Ground-state bootstrap of three planar rotors with nematic coupling

The angles φⱼ have period 2π, and nⱼ = −i ∂/∂φⱼ has no cut-off. H = n₁² + n₂² + 2n₃² + V, with
  V = cos 3φ₁ + cos 3φ₂ + cos 3φ₃ − 2 cos(2φ₁ − 2φ₂) − 2 cos(2φ₂ − 2φ₃).
Bound the ground energy E₀ on both sides.

Bounds are rounded outwards (lower ones down, upper ones up). Gaps and growth factors come from the printed numbers.

The ground state is invariant under (φ₁, φ₂, φ₃) → (−φ₁, −φ₂, −φ₃). For an angle θ, write i[H, θ] = 2κm with [θ, m] = i, and V′ = i[m, V]. The stationarity of m sin tθ is the recursion 2κt⟨m cos tθ m⟩ = ⟨V′ sin tθ⟩ − ½κt³⟨cos tθ⟩. For instance, at t = 1:
  θ = 3φ₁: κ = 9, m = (1/3)n₁, V′ = (−3 sin 3φ₁ + 4 sin(2φ₁ − 2φ₂))/3
    ⟨m cos θ m⟩ = (−3 − 27⟨cos 3φ₁⟩ + 4⟨cos(φ₁ + 2φ₂)⟩ + 3⟨cos 6φ₁⟩ − 4⟨cos(5φ₁ − 2φ₂)⟩)/108
  θ = 2φ₁ − 2φ₂: κ = 8, m = 0.25n₁ − 0.25n₂, V′ = −0.75 sin 3φ₁ + 0.75 sin 3φ₂ + 2 sin(2φ₁ − 2φ₂) − sin(2φ₂ − 2φ₃)
    ⟨m cos θ m⟩ = (8 − 3⟨cos(2φ₁ + φ₂)⟩ − 3⟨cos(φ₁ + 2φ₂)⟩ + 4⟨cos(2φ₁ − 2φ₃)⟩ − 32⟨cos(2φ₁ − 2φ₂)⟩ + 3⟨cos(5φ₁ − 2φ₂)⟩ + 3⟨cos(2φ₁ − 5φ₂)⟩ − 8⟨cos(4φ₁ − 4φ₂)⟩ − 4⟨cos(2φ₁ − 4φ₂ + 2φ₃)⟩)/128
  θ = 3φ₂: κ = 9, m = (1/3)n₂, V′ = (−3 sin 3φ₂ − 4 sin(2φ₁ − 2φ₂) + 4 sin(2φ₂ − 2φ₃))/3
    ⟨m cos θ m⟩ = (−3 + 4⟨cos(2φ₁ + φ₂)⟩ − 27⟨cos 3φ₂⟩ + 4⟨cos(φ₂ + 2φ₃)⟩ + 3⟨cos 6φ₂⟩ − 4⟨cos(2φ₁ − 5φ₂)⟩ − 4⟨cos(5φ₂ − 2φ₃)⟩)/108

For a real periodic F, H is the local energy ε = (H exp F)/exp F plus a positive form in the operators ∂ⱼ − ∂ⱼF. Take
  F = −0.11 cos 3φ₁ − 0.1 cos 3φ₂ − 0.06 cos 3φ₃ + 0.15 cos(2φ₁ − 2φ₂) + 0.14 cos(2φ₂ − 2φ₃)
  ∂₁F = 0.33 sin 3φ₁ − 0.3 sin(2φ₁ − 2φ₂)
  ∂₂F = 0.3 sin 3φ₂ + 0.3 sin(2φ₁ − 2φ₂) − 0.28 sin(2φ₂ − 2φ₃)
  ∂₃F = 0.18 sin 3φ₃ + 0.28 sin(2φ₂ − 2φ₃)
  ε = −0.33945 + 0.01 cos 3φ₁ + 0.09 cos(2φ₁ + φ₂) + 0.099 cos(φ₁ + 2φ₂) + 0.1 cos 3φ₂ + 0.1008 cos(2φ₂ + φ₃) + 0.084 cos(φ₂ + 2φ₃) − 0.08 cos 3φ₃ − 0.084 cos(2φ₁ − 2φ₃) − 0.8 cos(2φ₁ − 2φ₂) − 0.32 cos(2φ₂ − 2φ₃) + 0.05445 cos 6φ₁ + 0.045 cos 6φ₂ + 0.0324 cos 6φ₃ − 0.099 cos(5φ₁ − 2φ₂) − 0.09 cos(2φ₁ − 5φ₂) − 0.084 cos(5φ₂ − 2φ₃) − 0.1008 cos(2φ₂ − 5φ₃) + 0.09 cos(4φ₁ − 4φ₂) + 0.084 cos(2φ₁ − 4φ₂ + 2φ₃) + 0.1176 cos(4φ₂ − 4φ₃)
A sum of squares proves ε ≥ −1.8, so E₀ ≥ −1.8.

At level L, an operator O combines products of up to L of V's exponentials, and of up to L − 1 with one nⱼ. Every state has ⟨O†O⟩ ≥ 0, and the ground state is stationary and has ⟨O†[H, O]⟩ ≥ 0 too. The least and greatest ⟨H⟩ that they allow bound E₀, by exactly checked semidefinite duals. The gap is from the lower bound to the best trial energy, relative to the energy gained from V, −E₀ ≈ 0.557.

L | operators | lower, from ⟨O†O⟩ alone | lower | upper | gap | seconds
1 | 14 | −1.464 | −0.888 | none | 0.59 | 0.09
2 | 94 | −0.580 | −0.5670 | 8.005 | 0.018 | 86

Trial states give E₀ ≤ −0.138 (a product state) and E₀ ≤ −0.5572 (all |nⱼ| ≤ 9). With constraints left out at level 2:

restriction | lower | distance from the best trial energy grows by
no exponential multiplies an nⱼ | −0.612 | ×5.6
only multiples of one term's angle | −0.624 | ×6.8
no new operator uses 3φ₃ | −0.592 | ×3.6

The constraints bound other means too. The last column is uncertified, and in the product state all these means are within 10⁻⁴ of zero.

mean of | certified at level 2, with ⟨H⟩ ≤ the trial energy | an optimum of ⟨O†O⟩ ≥ 0 at level 1
cos(2φ₁ − 2φ₂) | [0.234, 0.278] | 0.44
cos(2φ₂ − 2φ₃) | [0.160, 0.184] | 0.36